Bottom of the lowest band, from local energies, in a tetragonal lattice with space group P4/nmm

A particle in the infinite continuum has H = −∇² + V, where

V = −0.1 C₁ − 0.1 C₂
C₁ = cos z
C₂ = sin x sin z + sin y sin z

The coordinates are the phases bᵢ·r of the cell's reciprocal basis, so ∇² = ∂x² + ∂y² + 0.75∂z², with energies in units of ħ²b₁²/2m. Reciprocal vectors G = (h, j, l) have integer entries, and |G|² = h² + j² + 0.75l². Bound the least energy E₀, which is measured from V's mean.

Bounds are rounded outwards (lower ones down, upper ones up). Percentages come from the printed numbers.

Term by term V ≥ −(0.1×1 + 0.1×2) = −0.3, and subdividing the cell proves V ≥ v = −0.224. To improve on E₀ ≥ −0.224, write H = (∇ + ∇S)†·(∇ + ∇S) + ε, with S real and periodic. Here ε = V + ∇²S − |∇S|² is the local energy of exp(−S). The first term is nonnegative and annihilates exp(−S), so min ε ≤ E₀ ≤ max ε (Barta).

Build S from C₁ and C₂. Each symmetrized wave C below has −∇²C = tC, so its coefficient in ∇Cᵢ·∇Cⱼ is that in CᵢCⱼ times (tᵢ + tⱼ − t)/2.

wave | t | size at most
C₁ | 0.75 | 1
C₂ | 1.75 | 2
C₃ = sin x sin y | 2 | 1
C₄ = cos 2z | 3 | 1
C₅ = cos 2x + cos 2y | 4 | 2
C₆ = sin x sin 2z + sin y sin 2z | 4 | 2
C₇ = sin x sin y cos 2z | 5 | 1
C₈ = cos 2x cos 2z + cos 2y cos 2z | 7 | 2

C₁² = 1/2 + (1/2) C₄, so |∇C₁|² = 3/8 − (3/8) C₄
C₁C₂ = (1/2) C₆, so ∇C₁·∇C₂ = −(3/8) C₆
C₂² = 1/2 + C₃ − (1/2) C₄ − (1/4) C₅ − C₇ + (1/4) C₈, so |∇C₂|² = 7/8 + (3/4) C₃ − (1/8) C₄ + (1/16) C₅ + (3/4) C₇ − (7/16) C₈

For S = s₁C₁ + s₂C₂, ε has mean −0.375 s₁² − 0.875 s₂², and its terms include C₁ times −0.1 − 0.75 s₁ and C₂ times −0.1 − 1.75 s₂.

The coefficients −2/15 and −2/35 would make ∇²S cancel V. Tuned for a term-by-term estimate, S = −0.13 C₁ − 0.057 C₂ gives
ε = −0.009180375 − 0.0025 C₁ − 0.00025 C₂ − 0.00243675 C₃ + 0.006743625 C₄ − 0.0002030625 C₅ + 0.0055575 C₆ − 0.00243675 C₇ + 0.0014214375 C₈.
The waves add up to at most 0.028982 in size, so E₀ ≥ −0.03817.

Tuned for the true minimum, S = −0.12 C₁ − 0.055 C₂ gives
ε = −0.008046875 − 0.01 C₁ − 0.00375 C₂ − 0.00226875 C₃ + 0.005778125 C₄ − 0.0001890625 C₅ + 0.00495 C₆ − 0.00226875 C₇ + 0.0013234375 C₈.
Subdivision proves −0.02300 ≤ ε ≤ 0.0125 everywhere.

Since min ε is concave in S, it can be maximized numerically, and then proved by subdivision. The listed waves join S in order of their terms' sizes in the last ε above. The shortfall is measured from the upper end of −0.00944450 ≤ E₀ ≤ −0.00944449, which Ritz's method and a Schur complement give in 807 fully symmetric functions (the ground state is positive, so it has that symmetry).

waves in S | rounded coefficients of C₁, C₂ | E₀ ≥ | relative shortfall | time
C₁ and C₂ | −0.12, −0.055 | −0.02180 | 131% | 56 ms
+ C₄, C₆ | −0.13, −0.057 | −0.01482 | 57% | 65 ms
+ C₃, C₅, C₇, C₈ | −0.13, −0.057 | −0.01013 | 7.3% | 0.9 s
+ 8 more from the previous row's ε | −0.13, −0.057 | −0.009499 | 0.58% | 0.5 s
+ 16 more from the previous row's ε | −0.13, −0.057 | −0.0094468 | 0.024% | 1.0 s

Add one wave to C₁ and C₂ and optimize again. C₃ with a rounded coefficient of −0.0027 gives E₀ ≥ −0.01844 (removing 27% of the shortfall), C₅ with 0.00019 gives −0.02030 (12%) and C₆ with 0.00080 gives −0.01850 (27%). C₄, C₇ and C₈ each remove little or nothing.

Second-order perturbation theory gives −0.1²×(1/2)/0.75 − 0.1²×(1/2)/1.75 ≈ −0.009524, which is provably too low, by about 0.84% of |E₀|.